Barta bounds for the 5fσ level of BeLi⁶⁺ at R = 2.5

An electron in ℝ³ has H = −½Δ − 4/r_A − 3/r_B in atomic units, with A and B fixed 2.5 apart. With ξ = (r_A+r_B)/2.5 and η = (r_B−r_A)/2.5, 5fσ is f(ξ)g(η), where f has one node and g has 3 nodes. We enclose its energy E without any integral.

Bounds are rounded outwards (lower ones down, upper ones up). Gaps come from the printed bounds.

For E = −(8/25)p², 2r_Ar_B(H−E) acts on fg as the sum of
X = −(ξ²−1)∂² − 2ξ∂ + p²(ξ²−1) − 17.5ξ and Y = −(1−η²)∂² + 2η∂ + p²(1−η²) − 2.5η.
X's second eigenvalue α and Y's fourth β grow with p and cancel at 5fσ, so α + β ≥ 0 at some p proves E ≥ −(8/25)p². Barta's inequality, applied between the nodes, keeps them within the ranges of Xf/f and Yg/g for trial functions with the right numbers of nodes. These ratios have poles unless Xf and Yg vanish at the nodes.

From below, take p = 1.99, t = (ξ−1)/(ξ+1) in [0,1), and f = (ξ+1)^(3.4) e^(−1.99ξ)h(t). Then Xf/f has the term (3.98×4.4 − 17.5)ξ ≥ 0.012, and the rest is −16.932 − 11.56t − [t(1−t)²h″ + (1 − 3.16t − 5.8t²)h′]/h. Put h = (t−0.256)exp(∫v dt) with v ≈ 0.6671, which makes Xf vanish at 0.256. That makes the rest
−13.6929 − 1.7700t + 3.4252t² − 0.4450t³,
whose turning and end values are −13.6929 at t = 0, −13.9299 at 0.27 and −12.4828 at 1. Adding the ξ term's 0.012, α ≥ −13.918.
Put g = (η+0.76)(η−0.11)(η−0.83)exp(∫v dη) with v = ℓ + (η+0.76)(η−0.11)(η−0.83)(−0.02), where ℓ ≈ 0.3044 + 0.4225η − 0.0072η² has the least degree that makes Yg vanish at −0.76, 0.11 and 0.83. Then Yg/g = 3.9601 − 2.5η − 3.9601η² − (1−η²)(0.5268 + 0.2564η + 0.1270η² − 0.0153η³ − 0.0174η⁴ + 0.0001η⁵ + 0.0004η⁶) + 2η(0.3030 + 0.4350η − 0.0036η² − 0.02η³) − (−10.6306 − 1.9892η − 2.6775η² + 0.0290η³ + 0.12η⁴), the last bracket coming from differentiating the factor (η+0.76)(η−0.11)(η−0.83). That is
14.0639 − 0.1611η − 0.0128η² + 0.2353η³ − 0.0156η⁴ − 0.0154η⁵ − 0.0178η⁶ + 0.0001η⁷ + 0.0004η⁸,
whose turning and end values are 13.9592 at η = −1, 14.1119 at −0.45, 14.0077 at 0.52 and 14.0770 at 1. So β ≥ 13.959, α + β ≥ 0.041, and E ≥ −(8/25)(1.99)² ≥ −1.268. Here and below, coefficients are shown rounded, but each step and value uses the exact ones.

From above, take p = 1.93, and f = (ξ+1)^(3.53) e^(−1.93ξ)h(t). Then Xf/f has the term (3.86×4.53 − 17.5)ξ ≤ −0.0142, and the rest is −17.1558 − 12.4609t − [t(1−t)²h″ + (1 − 2.66t − 6.06t²)h′]/h. Put h = (t−0.274)exp(∫v dt) with v ≈ 0.6363, which makes Xf vanish at 0.274. That makes the rest
−14.1425 − 2.9165t + 3.3934t² − 0.4049t³,
whose turning and end values are −14.1425 at t = 0, −14.8057 at 0.47 and −14.0705 at 1. Adding the ξ term's −0.0142, α ≤ −14.084.
Put g = (η+0.76)(η−0.11)(η−0.83)exp(∫v dη) with v = ℓ + (η+0.76)(η−0.11)(η−0.83)(−0.01), where ℓ ≈ 0.3044 + 0.4225η − 0.0072η² has the least degree that makes Yg vanish at −0.76, 0.11 and 0.83. Then Yg/g = 3.7249 − 2.5η − 3.7249η² − (1−η²)(0.5210 + 0.2496η + 0.1505η² − 0.0107η³ − 0.0085η⁴ + 0.0001η⁵ + 0.0001η⁶) + 2η(0.3037 + 0.4288η − 0.0054η² − 0.01η³) − (−10.6431 − 1.9964η − 2.6050η² + 0.0362η³ + 0.06η⁴)
= 13.8470 − 0.1458η + 0.1081η² + 0.2132η³ + 0.0791η⁴ − 0.0108η⁵ − 0.0086η⁶ + 0.0001η⁷ + 0.0001η⁸,
whose turning and end values are 13.9690 at η = −1, 13.8192 at 0.32 and 14.0824 at 1. So β ≤ 14.083, α + β ≤ −0.001, and E ≤ −(8/25)(1.93)² ≤ −1.191.

At p = 1.99, α's floor −13.918 becomes −14.37 with the node 0.256 at 0.246 and −14.07 with the node 0.256 at 0.266. At p = 1.99, β's floor 13.959 becomes 12.13 with the node −0.76 at −0.81, 11.00 with the node −0.76 at −0.71, 12.59 with the node 0.11 at 0.06, 12.70 with the node 0.11 at 0.16, 8.90 with the node 0.83 at 0.78, 9.75 with the node 0.83 at 0.88 and 13.978 without the coefficient −0.02. A floor can rise here because the certificate's numbers were rounded. Without (ξ+1)^(3.4), Xf/f would fall like −13.52ξ and give no bound.

Tuning p, the nodes and the polynomials in the two exponents, of the listed degrees in t and η, gives these bounds on E. It starts from a fit to the finite-difference results below. The slack is how far the floors lie under α and β at the true p.
degrees | lower | upper | gap/(−E) | slack under α, β | time
1, 3 | −1.258 | −1.211 | 3.8% | 0.1, 0.02 | 0.2 s
1, 4 | −1.256 | −1.212 | 3.5% | 0.1, 0.002 | 0.2 s
2, 5 | −1.2467 | −1.2421 | 0.37% | 0.04, 0.0002 | 0.2 s
2, 6 | −1.2467 | −1.2421 | 0.37% | 0.04, 6×10⁻⁵ | 0.2 s
3, 7 | −1.24338 | −1.24296 | 0.034% | 0.0008, 3×10⁻⁶ | 0.2 s
4, 9 | −1.243327 | −1.243296 | 0.0025% | 0.0002, <10⁻⁶ | 0.3 s
5, 11 | −1.2433088 | −1.2433050 | 0.00031% | 1×10⁻⁵, <10⁻⁶ | 0.3 s

Finite differences, uncertified, give E ≈ −1.24331 and α = −β ≈ −14.01, with f vanishing at t ≈ 0.264 and g vanishing at η ≈ −0.761, 0.111 and 0.829.